Lower bounds from smaller clusters, for t μ⁺ K⁻ μ⁻

Four point charges move in continuous three-dimensional space, with H = Σ pᵢ²/2mᵢ + Σᵢ<ⱼ qᵢqⱼ/rᵢⱼ and ħ = 1. Particles 1 to 4 are t, K⁻, μ⁺, μ⁻, with charges +1, −1, +1, −1 and masses 26.58, 4.672, 1, 1 in muon masses, so that energies are in muonic hartree. Only Coulomb forces act, and nothing decays. E is the bottom of the spectrum, at zero total momentum. Labels such as 12 name groups of particles. Bound E by splitting H.

Bounds are rounded outwards (lower ones down, upper ones up), with each ν in the sums over pairs rounded down. Gaps, and percentages of them, come from the printed numbers.

If H is split into pieces, E is at least the sum of their ground energies. An attraction −g/r with kinetic energy νk²/2, where the momentum k is conjugate to the separation, has the ground energy −g²/(2ν). An isolated pair has ν = 1/mᵢ + 1/mⱼ:
attracting pairs | g | ν | energy alone
12 | 1 | 1/26.58 + 1/4.672 | −1.987
14 | 1 | 1/26.58 + 1 | −0.4819
23 | 1 | 1/4.672 + 1 | −0.4118
34 | 1 | 2 | −0.25

Drop the repulsions (13, 24) and divide each particle's kinetic energy equally among its attractions. Rounded down, the pairs get ν₁₂ = 0.1258; ν₁₄ = 0.5188; ν₂₃ = 0.6070; ν₃₄ = 1, so E ≥ −½[1/0.1258 + 1/0.5188 + 1/0.6070 + 1/1] ≥ −6.2621. Better, particle 1 gives all to 12; 2 gives all to 12; 3 gives 0.67 to 23 and 0.33 to 34; 4 gives 0.67 to 14 and 0.33 to 34. Then ν₁₂ = 0.2516; ν₁₄ = ν₂₃ = 0.67; ν₃₄ = 0.66, and E ≥ −½[1/0.2516 + 2 × 1/0.67 + 1/0.66] ≥ −4.2374.

At zero total momentum p₁ can be eliminated, and any combination Σcₙpₙ with cⱼ − cᵢ = 1 (and c₁ = 0) is conjugate to the separation of i and j. A semidefinite program picks
k₁₂ = p₂ + 0.317p₃ + 0.155p₄, ν₁₂ = 0.248
k₁₄ = 0.016p₂ + 0.195p₃ + p₄, ν₁₄ = 0.776
k₂₃ = −0.064p₂ + 0.936p₃ + 0.163p₄, ν₂₃ = 0.813
k₃₄ = −0.01p₂ − 0.518p₃ + 0.482p₄, ν₃₄ = 1.003
To three decimals, Σνk² is 0.252p₂² + 1.036p₃² + 1.037p₄² + 0.075p₂·p₃ + 0.075p₂·p₄ + 0.074p₃·p₄, and twice the kinetic energy is 0.252p₂² + 1.038p₃² + 1.038p₄² + 0.075p₂·p₃ + 0.075p₂·p₄ + 0.075p₃·p₄. Unrounded, the latter minus the former is positive semidefinite. So E ≥ −½[1/0.248 + 1/0.776 + 1/0.813 + 1/1.003] ≥ −3.7740.

A triple can also keep part of a repulsion. Each takes a positive part of the kinetic form, which fixes its three ν (rounded here, with their shares of the isolated values; the rest of each is spent in triples that lack that pair). Its energy is at least inf (hφ)/φ for its Hamiltonian h and any φ > 0 (Barta). Here log φ is a polynomial of 255 terms in compactified distances, and Bernstein expansions verify the infimum. With optimized shares:
124: potential −0.53/r₁₂ − 0.88/r₁₄ + 0.86/r₂₄, with ν₁₂ = 0.1334 (53%), ν₁₄ = 0.3728 (36%), ν₂₄ = 0.2504 (21%). Its pair 12 alone would have −1.053, and the triple is above −1.05955.
123: potential −0.47/r₁₂ − 0.87/r₂₃ + 0.87/r₁₃, with ν₁₂ = 0.1183 (47%), ν₂₃ = 0.4182 (34%), ν₁₃ = 0.1194 (12%). Its pair 12 alone would have −0.9336, and the triple is above −0.93849.
234: potential −0.13/r₂₃ − 0.54/r₃₄ + 0.14/r₂₄, with ν₂₃ = 0.4077 (34%), ν₃₄ = 1.0800 (54%), ν₂₄ = 0.1754 (14%). Its pair 34 alone would have −0.1350, and the triple is above −0.13538.
134: potential −0.12/r₁₄ − 0.46/r₃₄ + 0.13/r₁₃, with ν₁₄ = 0.3701 (36%), ν₃₄ = 0.9200 (46%), ν₁₃ = 0.1379 (13%). Its pair 34 alone would have −0.1150, and the triple is above −0.11519.
So E ≥ −1.05955 − 0.93849 − 0.13538 − 0.11519 ≥ −2.2487.

Alternatively, keep all six forces. At each distance R of its nuclei, a hydrogen molecule's electrons lie above the clamped curve W(R), which includes 1/R and is bounded below separately. Let −ε(s) be the resulting lower bound on the nuclear motion sk²/2 + W, so that ε(0) = 1.1746. Let 2 and 4 play the molecule's electrons, with an inverse mass of at least a = 0.214, and keep only the relative motion of 1 and 3, whose inverse masses, rounded down, add up to ν = 1.03762. Scaling gives s = ν/a ≥ 4.8, and E ≥ −ε/a = −1.0118/0.214 ≥ −4.7281. Better, give a share θ of the whole potential to this molecule, with a = 0.214, and the rest to a second, of opposite charges, in which 1 and 3 play the electrons, with inverse mass b = 0.03762. What is left lets the nuclei vibrate with s = (1.03762 − 2b)/a ≥ 4.4 and (1.214 − 2a)/b ≥ 20. So E ≥ −1.0118θ²/a − 1.0118(1 − θ)²/b, whose maximum, near θ = 0.850, is at least −4.0212. The value ε = 1.0118 isn't set by the well, but is all that is proved about W beyond R = 170.

From above, the separately calculated fragments 12 + 34 give E ≤ −2.2367, which 200 correlated Gaussians don't improve. Relative to that energy:
pieces | E ≥ | gap | seconds
pairs, equal shares | −6.2621 | 180% | –
pairs, tuned shares | −4.2374 | 89% | –
pairs, mixed momenta | −3.7740 | 69% | 0.03
triples | −2.2487 | 0.54% | 93
one hydrogen molecule | −4.7281 | 111% | –
two hydrogen molecules | −4.0212 | 80% | –
Thus −2.2487 ≤ E ≤ −2.2367, from the row for triples. Triples close 99% of the gap that pairs leave.

The rest is uncertified. The triples' own trial energies add up to −2.2368, so up to about 99% of their gap comes from bounding them, and the rest from the splitting. With the repulsions dropped, the best triples would give about −3.71. The last column is the loss, relative to |E|, of the best splitting without that triple and its copies.
triple | loss without it
124 | 16%
123 | 16%
234 | under 0.5%
134 | under 0.5%